A one-dimensional cluster A₃B₂ with contact forces

The real line holds three bosons A of mass 2 and two bosons B of mass 1. H = Σpᵢ²/2mᵢ + Σgᵢⱼδ(xᵢ − xⱼ) over ten pairs (ħ = 1), where g(AA) = −1, g(AB) = −2 and g(BB) = 0. Is A₃B₂ stable, and where is the bottom E of its spectrum?

Decimal bounds, including those on the margin of stability, are rounded outwards (lower ones down, upper ones up). Percentages come from the printed bounds.

A pair of reduced mass μ has the cusp exp(−κ|x|), with κ = −μg: κ(AA) = 1 × 1 = 1, κ(AB) = 2 × 2/3 = 4/3 and κ(BB) = 0 × 1/2 = 0. So A₂ is bound at −½ × 1 × 1 = −1/2 and AB is bound at −½ × 4/3 × 2 = −4/3.

Hall–Post: the internal kinetic energy is the sum of the pairs' relative ones with weights (mᵢ + mⱼ)/8, and each weight divides that pair's energy. That gives E ≥ −3 × (1/2)/(1/2) − 6 × (4/3)/(3/8) = −73/3 ≥ −24.3334.

Barta: E is at least the least Hψ/ψ of any positive ψ. The product ψ of the ten cusps cancels every δ, and decays in each gap at the rate a = Σκ of the pairs spanning it. With vᵢ = −∂ᵢ ln ψ/mᵢ, the six orderings up to reflection have
ordering | a | v | Hψ/ψ = −Σ½mv² | probability
AAABB | 14/3, 22/3, 8, 4 | −7/3, −4/3, −1/3, 4, 4 | −49/9 − 16/9 − 1/9 − 8 − 8 = −70/3 | 0.1480
AABAB | 14/3, 22/3, 6, 4 | −7/3, −4/3, 4/3, 1, 4 | −49/9 − 16/9 − 8/9 − 1 − 8 = −154/9 | 0.1974
AABBA | 14/3, 22/3, 6, 14/3 | −7/3, −4/3, 4/3, 4/3, 7/3 | −49/9 − 16/9 − 8/9 − 8/9 − 49/9 = −130/9 | 0.1692
ABAAB | 14/3, 6, 6, 4 | −7/3, −4/3, 0, 1, 4 | −49/9 − 8/9 − 1 − 8 = −46/3 | 0.2413
ABABA | 14/3, 6, 6, 14/3 | −7/3, −4/3, 0, 4/3, 7/3 | −49/9 − 8/9 − 8/9 − 49/9 = −38/3 | 0.1034
BAAAB | 4, 6, 6, 4 | −4, −1, 0, 1, 4 | −8 − 1 − 1 − 8 = −18 | 0.1407
The least value, in AAABB, proves E ≥ −70/3 ≥ −23.3334. The probabilities go as 1/Πa, halved for ABABA and BAAAB with no separate mirror image, and averaging with their unrounded values gives E ≤ −32206/1915 ≤ −16.8177.

The v need not be a gradient. Squaring ∂ᵢ + mᵢvᵢ proves E ≥ −max Σ½mv² whenever the separation speeds of two neighbours, before and after their exchange, add up to at least −2g: 2 for AA, 4 for AB and 0 for BB. The optimum rounds to this, with v reversed and negated in mirror images.
ordering | v | Σ½mv²
AAABB | −2.12, −1.12, −0.12, 3.36, 3.36 | 17.0528
AABAB | −2.37, −1.37, 0.89, 1.41, 3.8 | 17.09795
AABBA | −2.45, −1.45, 1.15, 1.15, 2.76 | 17.0451
ABAAB | −2.63, −1.51, 0.23, 1.23, 3.88 | 17.14995
ABABA | −2.75, −1.4, 0, 1.4, 2.75 | 17.085
BAAAB | −3.88, −1, 0, 1, 3.88 | 17.0544
In ABAAB, for instance, AB has 1.12 + 2.88 = 4 with BAAAB, BA has 1.74 + 2.26 = 4 with AABAB, AA has 2 × 1 = 2 and AB has 2.65 + 1.35 = 4 with ABABA. Hence E ≥ −17.14995.

For an upper bound, let the rate in a gap depend freely on the two groups that it separates: a = 4.9 for A–A₂B₂, 3.8 for B–A₃B, 7.4 for A₂–AB₂, 6.3 for AB–A₂B and 7.3 for B₂–A₃.
ordering | probability | v | Σ½mv² | contacts Σga
AAABB | 0.1717 | −2.45, −1.25, 0.05, 3.5, 3.8 | 20.91 | −4.9 − 7.4 − 14.6 = −26.9
AABAB | 0.1990 | −2.45, −1.25, 1.1, 1.25, 3.8 | 16.95 | −4.9 − 14.8 − 12.6 − 7.6 = −39.9
AABBA | 0.1543 | −2.45, −1.25, 1.1, 1.4, 2.45 | 15.15 | −4.9 − 14.8 − 9.8 = −29.5
ABAAB | 0.2337 | −2.45, −1.4, 0, 1.25, 3.8 | 15.77 | −9.8 − 12.6 − 6.3 − 7.6 = −36.3
ABABA | 0.0906 | −2.45, −1.4, 0, 1.4, 2.45 | 13.97 | −9.8 − 12.6 − 12.6 − 9.8 = −44.8
BAAAB | 0.1507 | −3.8, −1.25, 0, 1.25, 3.8 | 17.57 | −7.6 − 6.3 − 6.3 − 7.6 = −27.8
The unrounded entries give E ≤ −16.9436, and sums of 3, 8 and 24 such functions, with identical particles told apart and then symmetrized, give −16.9709, −16.9933 and −17.0021 (2.5 s).

Against E ≤ −17.0021, relative gaps are 43% for Hall–Post, 37% for Barta and 0.49% for the unrounded v, whose bound is −17.0856 (10 ms). Uncertified, the optimum's multipliers (and the trial state) give probability 0.225 (0.232) to ABAAB, 0.203 (0.205) to AABAB and 0.200 (0.183) to AAABB, the trial state's three likeliest orderings, while ⟨δ⟩ is 2.34 (2.38) for AA, 2.26 (2.24) for AB and 1.60 (1.61) for BB.

The same bound on the fragments gives thresholds of at least −9.1142 for B + A₃B, at least −8.3473 for A + A₂B₂, at least −5.5497 for AB + A₂B, at least −3.2452 for A₂ + AB₂ and −2 for B₂ + A₃. So A₃B₂ is stable, by at least 7.8879, or about 46% of |E|.